Weighted cluster bounds for the ionic Hubbard model on the diamond chain with flux π at n = 1

Spin-½ electrons move on an infinite one-dimensional lattice with sites A, B and C in each cell. Each cell's bonds, with the far end's cell offset in brackets, are A–B, A–C, B–A(1), with t = 1; C–A(1), with t = −1. Coordination numbers are 4 for A, and 2 for B and C.

  H = −Σ_bonds t T_ij + Σ_sites [(U/2) q_i² + ε q_i],

with T_ij = Σ_σ (c†_iσ c_jσ + h.c.) and q_i = n_i − 1. Here U = 10; ε = −3 on A; ε = 3 on B and C. There is n = 1 electron per site, and e is the ground-state energy per site. How well do clusters of 2 to 7 sites, and stars, bound e from below?

Bounds are rounded outwards (lower ones down, upper ones up), and levels are rounded down unless marked “about”. Unless stated otherwise, gaps and percentages come from the printed numbers.

Single bonds. Sharing each site's terms equally among its bonds writes H − μ Σ q_i, with μ = 4.2, as a sum of two-site operators h.
  4 per cell (1 = A, 2 = B): h = −T_12 + 1.25 q_1² + 2.5 q_2² − 1.8 q_1 − 0.6 q_2. Its covalent and two ionic singlets form [[0, −√2, −√2], [−√2, 2.55, 0], [−√2, 0, 4.95]]. With N = 0 to 4 electrons the lowest levels are 6.15, 3.075 − 0.025√1601 ≥ 2.0746, −0.9177, −0.9064 and 1.35.
A cell has ⟨Σ q_i⟩ = 0, so e ≥ 4 × (−0.9177)/3 = −1.2236.

Stars. Give each site its own terms, with μ = 0.5, and half of each of its bonds. Its neighbours then enter through a single orbital 2, with hopping ½√(Σt²).
  A: Σt² = 4 × 1², so h = −T_12 + 5 q_1² − 3.5 q_1, with lowest levels 8.5, 4.25 − 0.25√305 ≥ −0.1161, −1.0079, −0.5 and 1.5 for N = 0 to 4.
  B and C: Σt² = 2 × 1², so h = −√0.5 T_12 + 5 q_1² + 2.5 q_1, with lowest levels 2.5, 1.25 − 0.25√33 ≥ −0.1862, −0.4631, 3.75 − 0.25√233 ≥ −0.0661 and 7.5 for N = 0 to 4.
So e ≥ [−1.0079 + 2 × (−0.4631)]/3 = −0.6447.

Upper bounds come from trial states. Uncorrelated sites, filled at random so as to minimize just the on-site terms, have energy 0. A Hartree–Fock state (local spins up to 0.45, a net spin of 0.17 per site) gives e ≤ −0.3714. A matrix-product state of bond dimension 16 gives e ≤ −0.4476, with Sᶻ = 1/2 per cell. A gap is the distance from a lower bound to −0.4476, relative to the energy 0.4476 gained over the uncorrelated sites.

Anderson's clusters. Averaging a ground state over the lattice's symmetries keeps its energy and gives equivalent terms equal means. The equivalent sites are B ~ C. Symmetries may change signs of c, so within a type a hopping on a bond of opposite t counts with a minus sign. So if a cluster operator h has the same total coefficient, for each type of term, as one cell of H − μ Σ q_i, then 3e = ⟨h⟩, which is at least the lowest level λ of h over all sectors of particle number and Sᶻ. Each bound has its own best μ, and a cluster's means refer to a mixture of the lowest states of h with the right density. The table gives the lower bound on e when each total is shared equally, and when the shares are optimized. Sites are named by position, so B1 is site B of cell 1.
row | sites | shape | bonds | largest sector | equal weights | optimized | gap | seconds
(a) | A0 B0 C0 | path | 2 | 9 | −0.8753 | −0.8753 | 96% | <0.1
(b) | A0 B0 A1 | path | 2 | 9 | −0.7169 | −0.7169 | 60% | <0.1
(c) | A0 B0 C0 A1 | 4-ring | 4 | 36 | −0.6232 | −0.6232 | 39% | <0.1
(d) | A0 B0 C0 A1 B1 | 4-ring, one dangling site | 5 | 100 | −0.6203 | −0.5689 | 27% | 0.2
(e) | A0 B0 C0 A1 B1 C1 | 4-ring, two dangling sites | 6 | 400 | −0.6011 | −0.4849 | 8.3% | 0.4
(f) | A0 B0 C0 A1 B1 C1 A2 | two 4-rings | 8 | 1225 | −0.5353 | −0.4709 | 5.2% | 3
Optimized, (e) with 6 sites beats every equal-weight row.

Number the sites as listed, from 1. Row (d) has bonds 12 13 24 34 45. Its optimized weights, at μ = 1.37, round to
  h = −0.58 T_12 − 0.58 T_13 − 1.1 T_24 + 1.1 T_34 − 0.64 T_45 + 0.7 q_1² + 4.3 q_4² + 4.91 q_2² + 4.92 q_3² + 0.17 q_5² − 1.07 q_1 − 3.3 q_4 + 1.67 q_2 + 1.67 q_3 − 0.08 q_5.
With 0, 1, 2, … electrons the lowest levels are about 16.11, 7.96, 3.76, 0.55, −1.36, −1.707, −1.709, −1.59, 0.20, 6.90, 13.89. The proved minimum gives e ≥ −1.7087/3 ≥ −0.5696. A separate certificate, not shown, has less rounded coefficients, and its own minimum over all particle numbers gives −0.5689.

Row (e) has bonds 12 13 24 34 45 46. Its optimized weights, at μ = −0.2, round to
  h = −0.27 T_12 − 0.27 T_13 − 0.99 T_24 + 0.99 T_34 − 1.48(T_45 + T_46)/2 − 0.14 q_1² + 5.14 q_4² + 3.82 q_2² + 3.82 q_3² + 2.36(q_5² + q_6²)/2 − 0.03 q_1 − 2.77 q_4 + 2.12 q_2 + 2.12 q_3 + 2.16(q_5 + q_6)/2.
The levels are about 11.40, 3.06, 0.36, −1.12, −1.444, −1.456, −1.455, −1.453, 0.40, 2.70, 6.13, 12.15, 18.60. The proved minimum gives e ≥ −1.4556/3 = −0.4852. A separate certificate with less rounded coefficients gives −0.4849.

Row (f) has bonds 12 13 24 34 45 46 57 67. In its certificate, at μ = 0.24, h is the sum over rows of the coefficient times the average of the operators.
operators | equal share | mean at equal shares (uncertified) | optimized coefficient, rounded
T_ij, total −4:
  T_12 | 1/8 | 0.82 | −0.18
  T_13 | 1/8 | 0.82 | −0.18
  T_24 | 1/8 | 0.63 | −0.82
  −T_34 | 1/8 | 0.63 | −0.82
  T_45 | 1/8 | 0.63 | −0.82
  T_46 | 1/8 | 0.63 | −0.82
  T_57 | 1/8 | 0.82 | −0.18
  −T_67 | 1/8 | 0.82 | −0.18
q_i² on A, total 5:
  q_1² | 1/3 | 0.19 | −0.09
  q_4² | 1/3 | 0.25 | 5.18
  q_7² | 1/3 | 0.19 | −0.09
q_i² on B and C, total 10:
  q_2² | 1/4 | 0.12 | 2.5
  q_3² | 1/4 | 0.12 | 2.5
  q_5² | 1/4 | 0.12 | 2.5
  q_6² | 1/4 | 0.12 | 2.5
q_i on A, total −3.24:
  q_1 | 1/3 | 0.15 | −0.02
  q_4 | 1/3 | 0.19 | −3.2
  q_7 | 1/3 | 0.15 | −0.02
q_i on B and C, total 5.52:
  q_2 | 1/4 | −0.08 | 1.38
  q_3 | 1/4 | −0.08 | 1.38
  q_5 | 1/4 | −0.08 | 1.38
  q_6 | 1/4 | −0.08 | 1.38
The levels are about 12.72, 3.99, 1.55, 0.51, −0.54, −1.414, −1.410, −1.416, −1.411, −1.416, 0.61, 4.35, 8.07, 12.45, 17.28. The proved minimum gives e ≥ −1.4162/3 ≥ −0.4721. A separate certificate with less rounded coefficients gives −0.4709. Equal weights let ⟨−T_67⟩ exceed ⟨T_46⟩ by 0.19, and the optimum brings both to about 0.63.

Reweighting (f) gains 0.0644, or 73% of its gap at equal weights. By the unrounded bounds of separate runs, reweighting only T_ij gives 27% of that gain, only q_i² gives 4% and only q_i gives 1%. Reweighting all but T_ij gives 7%, all but q_i² gives 31% and all but q_i gives 52%.

The gap 0.0233 of (f) splits among the terms of H by the difference of their uncertified means (each T as on the first bond of its type):
term | coefficient per site | mean in the bound | in the best trial state | part of the gap
T_ij | −4/3 | 0.62949 | 0.59759 | 0.0425
q_i² on A | 5/3 | 0.20533 | 0.19522 | −0.0169
q_i² on B and C | 10/3 | 0.10727 | 0.10253 | −0.0158
q_i on A | −1 | 0.16566 | 0.15901 | 0.0067
q_i on B and C | 2 | −0.08283 | −0.07950 | 0.0067
These approximate parts add up to 0.0232.

Result: −0.4709 ≤ e ≤ −0.4476, a gap of 5.2%. The lower bound comes from the separate certificate for row (f). The best mean-field energy found, −0.3714, is too high by 0.0762 to 0.0995.